At which order in the interaction does each density-matrix bound fail? The nitrate ion (NO₃⁻), (8e, 8o)

The model geometry is planar D3h, with these bond lengths in Å: each N–O 1.24. H is the Coulomb Hamiltonian of 8 electrons in the 8 active orbitals of a ¹A₁ CASSCF/cc-pVDZ solution, with 12 inner orbitals (6 a₁, 1 a₂, 1 b₁, 4 b₂) kept full. The orbitals listed are the canonical Hartree–Fock orbitals of this H. This finite model is defined by its integrals in double precision, and its lower bounds say nothing about the continuum.

Orbitals (C2v labels; main atomic weights):
1 (a₁): σ(N–O); N 2s 46%, O2/O3 2p 34%
2 (b₂): σ(N–O2, N–O3); O2/O3 2p 56%, N 2p 41%
3 (a₁): σ(N–O1); N 2p 39%, O1 2p 39%
4 (b₁): π(N–O1); O1 2p 71%, N 2p 28%
5 (b₁): π*(N–O); N 2p 48%, O2/O3 2p 24%
6 (a₁): σ*(N–O); N 2s 43%, O2/O3 2p 28%
7 (a₁): σ*(N–O1); N 2p 42%, O1 2p 20%, O2/O3 2p 18%
8 (b₂): σ*(N–O2, N–O3); N 2p 41%, O2/O3 2p 37%

The determinant Φ with occupations |22220000⟩ lies at −278.9287 hartree. E is H's lowest singlet eigenvalue, in millihartree (mEh) from there, and −E will be called the correlation energy. Now let F be Φ's Fock operator and H(λ) = F + λ(H − F), with integrals again in double precision. E(λ) is its lowest singlet eigenvalue minus ⟨Φ|H(λ)|Φ⟩. How do the lower bounds on E(λ)/λ² depend on λ?

Energy bounds are rounded outwards (lower ones down, upper ones up). The gaps and percentages that follow come from the printed numbers.

⟨H⟩ is linear in the one- and two-electron density matrices (the moments), so its minimum under conditions that every state obeys is a lower bound, here certified in interval arithmetic. The minimizing moments are called the optimum. With annihilators a, occupations n = a†a and their total N, ⟨B†B⟩ ≥ 0 for any linear combination B of monomials aa (D), a†a† (Q) or a†a (G). For aaa (T1) or a†aa (T2), the three-electron terms cancel in ⟨B†B + BB†⟩ ≥ 0. The moments are spin-invariant, and obey the sum rules ⟨X(N − 8)⟩ = ⟨XS_z⟩ = 0 for X = 1 or a†a.

The orbital energies are −964, −605, −597, −370, 550, 903, 1099, 1110 mEh. As λ → 0, E/λ² tends to the MP2 energy. In it, moving electrons i,j → a,b gives −c(x² + y² − xy)/Δ, with the repulsion integrals x = (i,a|j,b) and y = (i,b|j,a), the rise Δ in orbital energies, and c = 1, 2 or 4 orderings of the indices. The largest terms are:
3,4 → 5,7: (3,5|4,7) = −12 and (3,7|4,5) = −112, so −4×(12² + 112² − 12×112)/2616 = −17.3
4,4 → 5,5: (4,5|4,5) = 151, so −151²/1840 = −12.4
1,3 → 6,7: (1,6|3,7) = 110 and (1,7|3,6) = 56, so −4×(110² + 56² − 110×56)/3563 = −10.2
1,2 → 6,8: (1,6|2,8) = −109 and (1,8|2,6) = −53, so −4×(109² + 53² − 109×53)/3582 = −10.0
1,4 → 5,6: (1,5|4,6) = −27 and (1,6|4,5) = −84, so −4×(27² + 84² − 27×84)/2787 = −7.9
2,3 → 7,8: (2,7|3,8) = −35 and (2,8|3,7) = −94, so −4×(35² + 94² − 35×94)/3411 = −7.9
2,2 → 8,8: (2,8|2,8) = 160, so −160²/3430 = −7.5
From unrounded integrals, all terms add up to −105.97 (uncertified).

Bounds on E/λ², from above by the numerically exact full-CI state Ψ, with each gap as a share of that correlation energy. Pauli caps each spin orbital at one electron, and – was not solved.
λ | weight of Φ | upper | D+Pauli | DQ | DG | DQG | DQG+T1 | DQG+T1+T2
1/32 | 0.99996 | −106.333 | −77222 (72523%) | −583 (448%) | −118.58 (12%) | −115.14 (8.3%) | −108.035 (1.6%) | –
1/16 | 0.99985 | −106.705 | −39092 (36536%) | −584 (447%) | −119.07 (12%) | −115.62 (8.4%) | −108.412 (1.6%) | –
1/8 | 0.9994 | −107.4847 | −20027 (18532%) | −586 (445%) | −120.10 (12%) | −116.62 (8.5%) | −109.208 (1.6%) | −107.4864 (0.0016%)
1/4 | 0.9975 | −109.1897 | −10488 (9505%) | −591 (441%) | −122.36 (12%) | −118.87 (8.9%) | −110.980 (1.6%) | −109.1996 (0.0091%)
1/2 | 0.9893 | −113.2627 | −5706 (4938%) | −608 (437%) | −127.84 (13%) | −124.37 (9.8%) | −115.38 (1.9%) | −113.3273 (0.057%)
1 | 0.946 | −125.069 | −3339 (2570%) | −684 (447%) | −143.88 (15%) | −140.45 (12%) | −129.00 (3.1%) | −125.558 (0.39%)
2 | 0.435 | −189.72 | −2212 (1066%) | −1383 (629%) | −219.5 (16%) | −215.4 (14%) | −202.61 (6.8%) | −194.12 (2.3%)
−1/2 | 0.9913 | −101.5893 | −9249 (9004%) | −589 (480%) | −112.60 (11%) | −109.59 (7.9%) | −103.66 (2.0%) | −101.6209 (0.031%)
−1 | 0.965 | −99.6150 | −5297 (5217%) | −658 (561%) | −110.75 (11%) | −107.98 (8.4%) | −102.94 (3.3%) | −99.8086 (0.19%)
seconds at λ = 1 | – | – | 0.09 | 0.1 | 0.2 | 0.2 | 0.5 | 2.5

If a gap in E goes as λᵖ, then doubling λ multiplies the gap in E/λ² by 2ᵖ⁻².
conditions | λ | p
D+Pauli | 1/32 to 1/16 | 2 + log₂(38985.295/77115.667) = 1.0
DQ | 1/32 to 1/16 | 2 + log₂(477.295/476.667) = 2.0
DG | 1/32 to 1/16 | 2 + log₂(12.365/12.247) = 2.0
DQG | 1/32 to 1/16 | 2 + log₂(8.915/8.807) = 2.0
DQG+T1 | 1/32 to 1/16 | 2 + log₂(1.707/1.702) = 2.0
DQG+T1+T2 | 1/8 to 1/4 | 2 + log₂(0.0099/0.0017) = 4.5
To judge by these couplings: D+Pauli fails already at first order; DQ, DG, DQG and DQG+T1 get the second-order (MP2) term wrong; DQG+T1+T2 has an error that falls much faster than λ².

An eigenvalue is the least value of a condition's mean square over B with coefficients of norm 1. These are uncertified, like the moments below (– if above −10⁻⁵).
λ | 1/8 | 1/4 | 1/2 | 1 | 2 | −1/2 | −1
G at the DQ optimum | −0.030 | −0.12 | −0.41 | −1.4 | −3.0 | −0.33 | −1.0
T1 at the DQG optimum | −0.00007 | −0.00029 | −0.0013 | −0.0072 | −0.055 | −0.00082 | −0.0023
T2 at the DQG optimum | −0.00011 | −0.00047 | −0.0021 | −0.012 | −0.081 | −0.0013 | −0.0042

At λ = 1/4, the DQ optimum violates G, for example on orbitals 3 [σ(N–O1)], 4 [π(N–O1)], 5 [π*(N–O)] and 7 [σ*(N–O1)]. Take B₁ = a†₅↑a₄↑, B₂ = a†₄↓a₅↓ and B₃ = a†₃↑a₇↑.
rounded mean of | Ψ | DQ
B₁†B₁ = n₄↑(1−n₅↑) = n₄↑ − n₄↑n₅↑ | 0.999 | 0.997
B₂†B₂ = (1−n₄↓)n₅↓ = n₅↓ − n₄↓n₅↓ | 0.001 | 0.003
B₃†B₃ = (1−n₃↑)n₇↑ = n₇↑ − n₃↑n₇↑ | 0.000 | 0.003
B₁†B₂ = a†₄↑a₅↑a†₄↓a₅↓ = a†₄↑a†₄↓a₅↓a₅↑ | −0.021 | −0.066
B₁†B₃ = a†₄↑a₅↑a†₃↑a₇↑ = −a†₃↑a†₄↑a₇↑a₅↑ | 0.009 | 0.066
B₂†B₃ = a†₅↓a₄↓a†₃↑a₇↑ = −a†₃↑a†₅↓a₇↑a₄↓ | 0.000 | 0.000
For B = B₁ + 6B₂ − 6B₃, the last column gives ⟨B†B⟩ = 0.997 + 36×0.003 + 36×0.003 − 12×0.066 − 12×0.066 − 72×0.000 = −0.371, against 0.675 in Ψ.

At λ = 1/4, the DQG optimum violates T1, for example on orbitals 1 [σ(N–O)], 4 [π(N–O1)], 5 [π*(N–O)], 6 [σ*(N–O)] and 8 [σ*(N–O2, N–O3)]. Take B₁ = a₈↓a₆↑a₄↑ and B₂ = a₈↓a₅↑a₁↑ (braces are anticommutators).
rounded mean of | Ψ | DQG
{B₁†, B₁} = n₄↑n₆↑n₈↓ + (1−n₄↑)(1−n₆↑)(1−n₈↓) = 1 − n₄↑ − n₆↑ − n₈↓ + n₄↑n₆↑ + n₄↑n₈↓ + n₆↑n₈↓ | 0.00090 | 0.00094
{B₂†, B₂} = n₁↑n₅↑n₈↓ + (1−n₁↑)(1−n₅↑)(1−n₈↓) | 0.00028 | 0.00003
{B₁†, B₂} = [n₈↓ + (1−n₈↓)]a†₄↑a†₆↑a₅↑a₁↑ = a†₄↑a†₆↑a₅↑a₁↑ | 0.00039 | 0.00038
In the last column the cross term's size exceeds the Cauchy–Schwarz limit √(0.00094×0.00003) = 0.00017. For B = B₁ − 2B₂, ⟨B†B + BB†⟩ = 0.00094 + 4×0.00003 − 4×0.00038 = −0.00046, against 0.00046 in Ψ.

At λ = 1/4, the DQG optimum violates T2, for example on orbitals 1 [σ(N–O)], 2 [σ(N–O2, N–O3)], 4 [π(N–O1)], 5 [π*(N–O)] and 6 [σ*(N–O)]. Take B₁ = a†₂↓a₆↑a₄↑ and B₂ = a†₂↓a₅↑a₁↑.
rounded mean of | Ψ | DQG
{B₁†, B₁} = (1−n₂↓)n₄↑n₆↑ + n₂↓(1−n₄↑)(1−n₆↑) = n₂↓ − n₂↓n₄↑ − n₂↓n₆↑ + n₄↑n₆↑ | 0.00093 | 0.00100
{B₂†, B₂} = n₁↑(1−n₂↓)n₅↑ + (1−n₁↑)n₂↓(1−n₅↑) | 0.00028 | 0.00004
{B₁†, B₂} = [(1−n₂↓) + n₂↓]a†₄↑a†₆↑a₅↑a₁↑ = a†₄↑a†₆↑a₅↑a₁↑ | 0.00039 | 0.00038
In the last column the cross term's size exceeds the Cauchy–Schwarz limit √(0.00100×0.00004) = 0.00020. For B = B₁ − 2B₂, ⟨B†B + BB†⟩ = 0.00100 + 4×0.00004 − 4×0.00038 = −0.00036, against 0.00049 in Ψ.

At λ = 2, the DQ optimum violates G, for example on orbitals 1 [σ(N–O)] and 6 [σ*(N–O)]. Take B₁ = a†₆↑a₁↓ and B₂ = a†₁↑a₆↓.
rounded mean of | Ψ | DQ
B₁†B₁ = n₁↓(1−n₆↑) = n₁↓ − n₁↓n₆↑ | 0.822 | −0.276
B₂†B₂ = (1−n₁↑)n₆↓ = n₆↓ − n₁↑n₆↓ | 0.067 | −0.276
B₁†B₂ = a†₁↓a₆↑a†₁↑a₆↓ = −a†₁↑a†₁↓a₆↓a₆↑ | 0.135 | 1.102
The last column's −0.276 for B₁ is already impossible, and the cross term makes it worse. For B = B₁ − B₂, ⟨B†B⟩ = −0.276 − 0.276 − 2×1.102 = −2.756, against 0.619 in Ψ.

At λ = −1, the DG optimum violates Q, for example on orbitals 1 [σ(N–O)], 4 [π(N–O1)] and 5 [π*(N–O)]. Take B₁ = a†₅↑a†₅↓, B₂ = a†₄↑a†₄↓ and B₃ = a†₁↑a†₁↓.
rounded mean of | Ψ | DG
B₁†B₁ = (1−n₅↑)(1−n₅↓) = 1 − n₅↑ − n₅↓ + n₅↑n₅↓ | 0.9779 | 0.9777
B₂†B₂ = (1−n₄↑)(1−n₄↓) = 1 − n₄↑ − n₄↓ + n₄↑n₄↓ | 0.0065 | 0.0076
B₃†B₃ = (1−n₁↑)(1−n₁↓) = 1 − n₁↑ − n₁↓ + n₁↑n₁↓ | 0.0012 | 0.0026
B₁†B₂ = a₅↓a₅↑a†₄↑a†₄↓ = a†₄↑a†₄↓a₅↓a₅↑ | 0.0776 | 0.0854
B₁†B₃ = a₅↓a₅↑a†₁↑a†₁↓ = a†₁↑a†₁↓a₅↓a₅↑ | 0.0134 | 0.0384
B₂†B₃ = a₄↓a₄↑a†₁↑a†₁↓ = a†₁↑a†₁↓a₄↓a₄↑ | 0.0013 | 0.0003
For B = B₁ − 7B₂ − 6B₃, the last column gives ⟨B†B⟩ = 0.9777 + 49×0.0076 + 36×0.0026 − 14×0.0854 − 12×0.0384 + 84×0.0003 = −0.1875, against 0.2016 in Ψ.

The DQ gap is 30 times the DG gap with repulsion (λ = 1), and 50 times it with attraction (λ = −1).